# Squares that vanish on the high-spin state: the three half-filled orbitals of FeSi⁺ at 1.91 Å, taken as a quartet

FeSi⁺, with its nuclei 1.91 Å apart along z. We keep 3 electrons in 3 localized ROHF/def2-SVP orbitals of the quartet, and freeze the other 36. Half filled in the mean field: 1 = dxy(Fe), 2 = dx²−y²(Fe), 3 = dz²(Fe).

H = Σ h_pq E_pq + ½ Σ (pq|rs) (E_pq E_rs − δ_qr E_ps), where E_pq = a†_p↑ a_q↑ + a†_p↓ a_q↓. It is defined by these rounded integrals, in millihartree, with h_pq = h_qp and (pq|rs) = (qp|rs) = (rs|pq). Any others are zero.
h11 = −2411, h22 = −2411, h33 = −2246
(11|11) = 907, (11|22) = 868, (11|33) = 782, (22|22) = 907, (22|33) = 782, (33|33) = 805
(12|12) = 19, (13|13) = 38, (23|23) = 38

Proved bounds are rounded outwards. Means, estimates and other approximate numbers below are rounded one at a time, so a list of them can miss its exact total in the last digit, and one that shows as zero may just be small.

The determinant |↑↑↑⟩, with every spin up, is the only one with its spin, so it is an exact eigenstate. Its energy is E₀ = −2411 − 2411 − 2246 + 868 + 782 + 782 − 19 − 38 − 38 = −4731. Is it the lowest state of 3 electrons, and by how much? The aim is to decide that by writing H − E₀ as a sum of squares |A|² = A†A with nothing left over.

Diagonalizing in floating point finds no lower state, so try to prove that there is none.

## Which squares can appear

The squares must add up to zero in this state, so each A must annihilate it. Write E12 for E_pq with p = 1 and q = 2, n1 = E11 and T12 = E12 + E21. The state has no singlet pair to remove and no room to add one, so P_pp = a_p↓ a_p↑ and P_pq = a_q↓ a_p↑ + a_p↓ a_q↑ annihilate it, and so do their adjoints. No electron can move either, so E_pq − δ_pq annihilates it too. Operators that remove a triplet pair don't, so the repulsion of triplet pairs has to be disposed of in some other way. Between the pairs pq and rs it is (pr|qs) − (ps|qr), with the lower triangle
12: 849
13: 0, 744
23: 0, 0, 744

## Cancelling the triplet repulsion

Each electron has two partners, so for any symmetric matrix λ we may subtract λ(1) + λ(2) from the repulsion of every pair if we add 2 λ to h. With three orbitals, λ has just as many elements as the triplet matrix, and cancels it exactly. The diagonal needs λ_pp + λ_qq = (pp|qq) − (pq|pq), and the rest λ_pq = (pq|rr) − (pr|rq), where r is the third orbital:
λ11 = 424.5, λ22 = 424.5, λ33 = 319.5

What remains is H − E₀ = Σ M_xy P_x†P_y + f. Between the pairs pq and rs, M is half of (pr|qs) + (ps|qr) for the shifted repulsion:
P11: 58
P22: 19, 58
P33: 38, 38, 166
P12: 0, 0, 0, 19
P13: 0, 0, 0, 0, 38
P23: 0, 0, 0, 0, 0, 38
The one-electron part f vanishes in the high-spin state. With its highest level taken as zero, it is
f = 45 − 45 n3

## Paying for the one-electron part

Let N_s = Σ |P_pp|² + ½ Σ_{p<q} |P_pq|² count the singlet pairs. It equals (3.75 − S(S + 1))/2 for total spin S, and so does the same sum for the adjoints. Call the margin of a matrix the largest γ for which its quadratic form is still a sum of squares after subtracting γ N_s. It is the lowest eigenvalue between normalized pairs, which we round down and check exactly. M has the margin 38, but f favours pairing the electrons in its lowest eigenvectors, and has to be paid for first.

The squares of the adjoints supply one-electron terms. For different p, q and r,
P_pp P_pp† − P_pp† P_pp = 1 − n_p
P_pq P_pq† − P_pq† P_pq = 2 − n_p − n_q
P_pq P_pp† − P_pp† P_pq = −E_pq
P_rq P_rp† − P_rp† P_rq = −E_pq
So look for a symmetric Q with Σ Q_xy (P_y P_x† − P_x† P_y) = f, up to a multiple of the fixed number of electrons. Then what remains is Σ Q_xy P_y P_x† + Σ (M − Q)_xy P_x†P_y. The simplest solution pays for each level with its own P_pp, and for each hop with the P_pp of the lower of its two orbitals:
Q(P33, P33) = 45
Q has the margin 0 and M − Q has 38, so H − E₀ ≥ 38 N_s.

There are more unknowns than equations, so the other pairs can share the load. A numerical search for the largest total margin reaches about 38.0 (computed, not proved), and its rounded Q gains nothing over the simplest solution, so we keep the simplest one.

## Result

So it is proved that the multiplet with S = 3/2 is the only ground state of this Hamiltonian, as Hund's first rule would suggest, with the energy −4731 exactly, and that every other spin lies above it by at least the amount in the table. Only these orbitals take part, and they were optimized for one spin, so this doesn't settle the molecule's own spin.
The last column comes from diagonalizing in floating point, and isn't part of the proof.

| S | N_s | lower bound on its energy minus E₀ | computed |
| --- | --- | --- | --- |
| 1/2 | 1.5 | 57 | 76.0 |

# The same method for the three half-filled orbitals of FeSi⁺ at 2.90 Å, taken as a quartet

FeSi⁺, with its nuclei 2.90 Å apart along z. We keep 3 electrons in 3 localized ROHF/def2-SVP orbitals of the quartet, and freeze the other 36. Half filled in the mean field: 1 = d′′(Fe), 2 = d′′′(Fe), 3 = dz²(Fe).

H = Σ h_pq E_pq + ½ Σ (pq|rs) (E_pq E_rs − δ_qr E_ps), where E_pq = a†_p↑ a_q↑ + a†_p↓ a_q↓. It is defined by these rounded integrals, in millihartree, with h_pq = h_qp and (pq|rs) = (qp|rs) = (rs|pq). Any others are zero.
h11 = −2180, h22 = −2180, h33 = −2159
(11|11) = 873, (11|22) = 807, (11|33) = 798, (22|22) = 873, (22|33) = 798, (33|33) = 854
(12|12) = 33, (13|13) = 33, (23|23) = 33

The determinant |↑↑↑⟩, with every spin up, is the only one with its spin, so it is an exact eigenstate. Its energy is E₀ = −2180 − 2180 − 2159 + 807 + 798 + 798 − 33 − 33 − 33 = −4215. Is it the lowest state of 3 electrons, and by how much? The aim is to decide that by writing H − E₀ as a sum of squares |A|² = A†A with nothing left over.

Diagonalizing in floating point finds no lower state, so try to prove that there is none.

## Which squares can appear

The state has no singlet pair to remove and no room to add one, so P_pp = a_p↓ a_p↑ and P_pq = a_q↓ a_p↑ + a_p↓ a_q↑ annihilate it, and so do their adjoints. Operators that remove a triplet pair don't, so the repulsion of triplet pairs has to be disposed of in some other way. Between the pairs pq and rs it is (pr|qs) − (ps|qr), with the lower triangle
12: 774
13: 0, 765
23: 0, 0, 765

## Cancelling the triplet repulsion

Each electron has two partners, so for any symmetric matrix λ we may subtract λ(1) + λ(2) from the repulsion of every pair if we add 2 λ to h. The diagonal needs λ_pp + λ_qq = (pp|qq) − (pq|pq), and the rest λ_pq = (pq|rr) − (pr|rq), where r is the third orbital:
λ11 = 387, λ22 = 387, λ33 = 378

What remains is H − E₀ = Σ M_xy P_x†P_y + f. Between the pairs pq and rs, M is half of (pr|qs) + (ps|qr) for the shifted repulsion:
P11: 99
P22: 33, 99
P33: 33, 33, 98
P12: 0, 0, 0, 33
P13: 0, 0, 0, 0, 33
P23: 0, 0, 0, 0, 0, 33
The one-electron part f vanishes in the high-spin state. With its highest level taken as zero, it is
f = 6 − 3 n1 − 3 n2

## Paying for the one-electron part

Let N_s = Σ |P_pp|² + ½ Σ_{p<q} |P_pq|² count the singlet pairs. It equals (3.75 − S(S + 1))/2 for total spin S, and so does the same sum for the adjoints. M has the margin 65.3, but f favours pairing the electrons in its lowest eigenvectors, and has to be paid for first.

The simplest solution pays for each level with its own P_pp, and for each hop with the P_pp of the lower of its two orbitals:
Q(P11, P11) = 3, Q(P22, P22) = 3
Q has the margin 0 and M − Q has 63, so H − E₀ ≥ 63 N_s.

A numerical search for the largest total margin reaches about 65.2 (computed, not proved), and its rounded Q gains only 0.9 over the simplest solution, so we keep the simplest one.

## Result

So it is proved that the multiplet with S = 3/2 is the only ground state of this Hamiltonian, as Hund's first rule would suggest, with the energy −4215 exactly, and that every other spin lies above it by at least the amount in the table. Only these orbitals take part, and they were optimized for one spin, so this doesn't settle the molecule's own spin.
The last column comes from diagonalizing in floating point, and isn't part of the proof.

| S | N_s | lower bound on its energy minus E₀ | computed |
| --- | --- | --- | --- |
| 1/2 | 1.5 | 94.5 | 98.4 |

# The same method for the three half-filled orbitals of FeSi⁺ at 4.85 Å, taken as a quartet

FeSi⁺, with its nuclei 4.85 Å apart along z. We keep 3 electrons in 3 localized ROHF/def2-SVP orbitals of the quartet, and freeze the other 36. Half filled in the mean field: 1 = d′′(Fe), 2 = d′′′(Fe), 3 = dz²(Fe).

H = Σ h_pq E_pq + ½ Σ (pq|rs) (E_pq E_rs − δ_qr E_ps), where E_pq = a†_p↑ a_q↑ + a†_p↓ a_q↓. It is defined by these rounded integrals, in millihartree, with h_pq = h_qp and (pq|rs) = (qp|rs) = (rs|pq). Any others are zero.
h11 = −2236, h22 = −2236, h33 = −2237
(11|11) = 876, (11|22) = 808, (11|33) = 809, (22|22) = 876, (22|33) = 809, (33|33) = 876
(12|12) = 34, (13|13) = 33, (23|23) = 33

The determinant |↑↑↑⟩, with every spin up, is the only one with its spin, so it is an exact eigenstate. Its energy is E₀ = −2236 − 2236 − 2237 + 808 + 809 + 809 − 34 − 33 − 33 = −4383. Is it the lowest state of 3 electrons, and by how much? The aim is to decide that by writing H − E₀ as a sum of squares |A|² = A†A with nothing left over.

Diagonalizing in floating point finds no lower state, so try to prove that there is none.

## Which squares can appear

The state has no singlet pair to remove and no room to add one, so P_pp = a_p↓ a_p↑ and P_pq = a_q↓ a_p↑ + a_p↓ a_q↑ annihilate it, and so do their adjoints. Operators that remove a triplet pair don't, so the repulsion of triplet pairs has to be disposed of in some other way. Between the pairs pq and rs it is (pr|qs) − (ps|qr), with the lower triangle
12: 774
13: 0, 776
23: 0, 0, 776

## Cancelling the triplet repulsion

Each electron has two partners, so for any symmetric matrix λ we may subtract λ(1) + λ(2) from the repulsion of every pair if we add 2 λ to h. The diagonal needs λ_pp + λ_qq = (pp|qq) − (pq|pq), and the rest λ_pq = (pq|rr) − (pr|rq), where r is the third orbital:
λ11 = 387, λ22 = 387, λ33 = 389

What remains is H − E₀ = Σ M_xy P_x†P_y + f. Between the pairs pq and rs, M is half of (pr|qs) + (ps|qr) for the shifted repulsion:
P11: 102
P22: 34, 102
P33: 33, 33, 98
P12: 0, 0, 0, 34
P13: 0, 0, 0, 0, 33
P23: 0, 0, 0, 0, 0, 33
The one-electron part f vanishes in the high-spin state. With its highest level taken as zero, it is
f = 6 − 3 n1 − 3 n2

## Paying for the one-electron part

Let N_s = Σ |P_pp|² + ½ Σ_{p<q} |P_pq|² count the singlet pairs. It equals (3.75 − S(S + 1))/2 for total spin S, and so does the same sum for the adjoints. M has the margin 66, but f favours pairing the electrons in its lowest eigenvectors, and has to be paid for first.

The simplest solution pays for each level with its own P_pp, and for each hop with the P_pp of the lower of its two orbitals:
Q(P11, P11) = 3, Q(P22, P22) = 3
Q has the margin 0 and M − Q has 65, so H − E₀ ≥ 65 N_s.

A numerical search for the largest total margin reaches about 66.0 (computed, not proved), and its rounded Q gains only 0.9 over the simplest solution, so we keep the simplest one.

## Result

So it is proved that the multiplet with S = 3/2 is the only ground state of this Hamiltonian, as Hund's first rule would suggest, with the energy −4383 exactly, and that every other spin lies above it by at least the amount in the table. Only these orbitals take part, and they were optimized for one spin, so this doesn't settle the molecule's own spin.
The last column comes from diagonalizing in floating point, and isn't part of the proof.

| S | N_s | lower bound on its energy minus E₀ | computed |
| --- | --- | --- | --- |
| 1/2 | 1.5 | 97.5 | 99.0 |

# The same method for the three half-filled orbitals of VS at 1.81 Å, taken as a quartet

VS, with its nuclei 1.81 Å apart along z. We keep 3 electrons in 3 localized ROHF/def2-SVP orbitals of the quartet, and freeze the other 36. Half filled in the mean field: 1 = sd(V), 2 = dxy(V), 3 = dx²−y²(V).

H = Σ h_pq E_pq + ½ Σ (pq|rs) (E_pq E_rs − δ_qr E_ps), where E_pq = a†_p↑ a_q↑ + a†_p↓ a_q↓. It is defined by these rounded integrals, in millihartree, with h_pq = h_qp and (pq|rs) = (qp|rs) = (rs|pq). Any others are zero.
h11 = −1364, h22 = −1595, h33 = −1595
(11|11) = 470, (11|22) = 533, (11|33) = 533, (22|22) = 714, (22|33) = 684, (33|33) = 714
(12|12) = 27, (13|13) = 27, (23|23) = 15

The determinant |↑↑↑⟩, with every spin up, is the only one with its spin, so it is an exact eigenstate. Its energy is E₀ = −1364 − 1595 − 1595 + 533 + 533 + 684 − 27 − 27 − 15 = −2873. Is it the lowest state of 3 electrons, and by how much? The aim is to decide that by writing H − E₀ as a sum of squares |A|² = A†A with nothing left over.

Diagonalizing in floating point finds no lower state, so try to prove that there is none.

## Which squares can appear

The state has no singlet pair to remove and no room to add one, so P_pp = a_p↓ a_p↑ and P_pq = a_q↓ a_p↑ + a_p↓ a_q↑ annihilate it, and so do their adjoints. Operators that remove a triplet pair don't, so the repulsion of triplet pairs has to be disposed of in some other way. Between the pairs pq and rs it is (pr|qs) − (ps|qr), with the lower triangle
12: 506
13: 0, 506
23: 0, 0, 669

## Cancelling the triplet repulsion

Each electron has two partners, so for any symmetric matrix λ we may subtract λ(1) + λ(2) from the repulsion of every pair if we add 2 λ to h. The diagonal needs λ_pp + λ_qq = (pp|qq) − (pq|pq), and the rest λ_pq = (pq|rr) − (pr|rq), where r is the third orbital:
λ11 = 171.5, λ22 = 334.5, λ33 = 334.5

What remains is H − E₀ = Σ M_xy P_x†P_y + f. Between the pairs pq and rs, M is half of (pr|qs) + (ps|qr) for the shifted repulsion:
P11: 127
P22: 27, 45
P33: 27, 15, 45
P12: 0, 0, 0, 27
P13: 0, 0, 0, 0, 27
P23: 0, 0, 0, 0, 0, 15
The one-electron part f vanishes in the high-spin state. With its highest level taken as zero, it is
f = 95 − 95 n1

## Paying for the one-electron part

Let N_s = Σ |P_pp|² + ½ Σ_{p<q} |P_pq|² count the singlet pairs. It equals (3.75 − S(S + 1))/2 for total spin S, and so does the same sum for the adjoints. M has the margin 30, but f favours pairing the electrons in its lowest eigenvectors, and has to be paid for first.

The simplest solution pays for each level with its own P_pp, and for each hop with the P_pp of the lower of its two orbitals:
Q(P11, P11) = 95
Q has the margin 0 and M − Q has 5.3, so H − E₀ ≥ 5.3 N_s.

A numerical search for the largest total margin reaches about 30.0 (computed, not proved), and its rounded Q is
Q(P11, P11) = 86, Q(P22, P22) = 3, Q(P33, P33) = 3, Q(P12, P12) = 12, Q(P13, P13) = 12, Q(P11, P22) = 15, Q(P11, P33) = 15, Q(P22, P33) = 3
Q has the margin 0 and M − Q has 29.3, so H − E₀ ≥ 29.3 N_s.

## Result

So it is proved that the multiplet with S = 3/2 is the only ground state of this Hamiltonian, as Hund's first rule would suggest, with the energy −2873 exactly, and that every other spin lies above it by at least the amount in the table. Only these orbitals take part, and they were optimized for one spin, so this doesn't settle the molecule's own spin.
The last column comes from diagonalizing in floating point, and isn't part of the proof.

| S | N_s | lower bound on its energy minus E₀ | computed |
| --- | --- | --- | --- |
| 1/2 | 1.5 | 43.95 | 51.9 |

# The same method for the three half-filled orbitals of VS at 3.55 Å, taken as a quartet

VS, with its nuclei 3.55 Å apart along z. We keep 3 electrons in 3 localized ROHF/def2-SVP orbitals of the quartet, and freeze the other 36. Half filled in the mean field: 1 = dz²(V), 2 = dxy(V), 3 = dx²−y²(V).

H = Σ h_pq E_pq + ½ Σ (pq|rs) (E_pq E_rs − δ_qr E_ps), where E_pq = a†_p↑ a_q↑ + a†_p↓ a_q↓. It is defined by these rounded integrals, in millihartree, with h_pq = h_qp and (pq|rs) = (qp|rs) = (rs|pq). Any others are zero.
h11 = −1870, h22 = −1866, h33 = −1866
(11|11) = 749, (11|22) = 682, (11|33) = 682, (22|22) = 742, (22|33) = 711, (33|33) = 742
(12|12) = 35, (13|13) = 35, (23|23) = 16

The determinant |↑↑↑⟩, with every spin up, is the only one with its spin, so it is an exact eigenstate. Its energy is E₀ = −1870 − 1866 − 1866 + 682 + 682 + 711 − 35 − 35 − 16 = −3613. Is it the lowest state of 3 electrons, and by how much? The aim is to decide that by writing H − E₀ as a sum of squares |A|² = A†A with nothing left over.

Diagonalizing in floating point finds no lower state, so try to prove that there is none.

## Which squares can appear

The state has no singlet pair to remove and no room to add one, so P_pp = a_p↓ a_p↑ and P_pq = a_q↓ a_p↑ + a_p↓ a_q↑ annihilate it, and so do their adjoints. Operators that remove a triplet pair don't, so the repulsion of triplet pairs has to be disposed of in some other way. Between the pairs pq and rs it is (pr|qs) − (ps|qr), with the lower triangle
12: 647
13: 0, 647
23: 0, 0, 695

## Cancelling the triplet repulsion

Each electron has two partners, so for any symmetric matrix λ we may subtract λ(1) + λ(2) from the repulsion of every pair if we add 2 λ to h. The diagonal needs λ_pp + λ_qq = (pp|qq) − (pq|pq), and the rest λ_pq = (pq|rr) − (pr|rq), where r is the third orbital:
λ11 = 299.5, λ22 = 347.5, λ33 = 347.5

What remains is H − E₀ = Σ M_xy P_x†P_y + f. Between the pairs pq and rs, M is half of (pr|qs) + (ps|qr) for the shifted repulsion:
P11: 150
P22: 35, 47
P33: 35, 16, 47
P12: 0, 0, 0, 35
P13: 0, 0, 0, 0, 35
P23: 0, 0, 0, 0, 0, 16
The one-electron part f vanishes in the high-spin state. With its highest level taken as zero, it is
f = 100 − 100 n1

## Paying for the one-electron part

Let N_s = Σ |P_pp|² + ½ Σ_{p<q} |P_pq|² count the singlet pairs. It equals (3.75 − S(S + 1))/2 for total spin S, and so does the same sum for the adjoints. M has the margin 31, but f favours pairing the electrons in its lowest eigenvectors, and has to be paid for first.

The simplest solution pays for each level with its own P_pp, and for each hop with the P_pp of the lower of its two orbitals:
Q(P11, P11) = 100
Q has the margin 0 and M − Q has 6.5, so H − E₀ ≥ 6.5 N_s.

A numerical search for the largest total margin reaches about 31.0 (computed, not proved), and its rounded Q is
Q(P11, P11) = 83, Q(P22, P22) = 2, Q(P33, P33) = 2, Q(P12, P12) = 19, Q(P13, P13) = 19, Q(P11, P22) = 12, Q(P11, P33) = 12, Q(P22, P33) = 2
Q has the margin 0 and M − Q has 30.2, so H − E₀ ≥ 30.2 N_s.

## Result

So it is proved that the multiplet with S = 3/2 is the only ground state of this Hamiltonian, as Hund's first rule would suggest, with the energy −3613 exactly, and that every other spin lies above it by at least the amount in the table. Only these orbitals take part, and they were optimized for one spin, so this doesn't settle the molecule's own spin.
The last column comes from diagonalizing in floating point, and isn't part of the proof.

| S | N_s | lower bound on its energy minus E₀ | computed |
| --- | --- | --- | --- |
| 1/2 | 1.5 | 45.3 | 66.0 |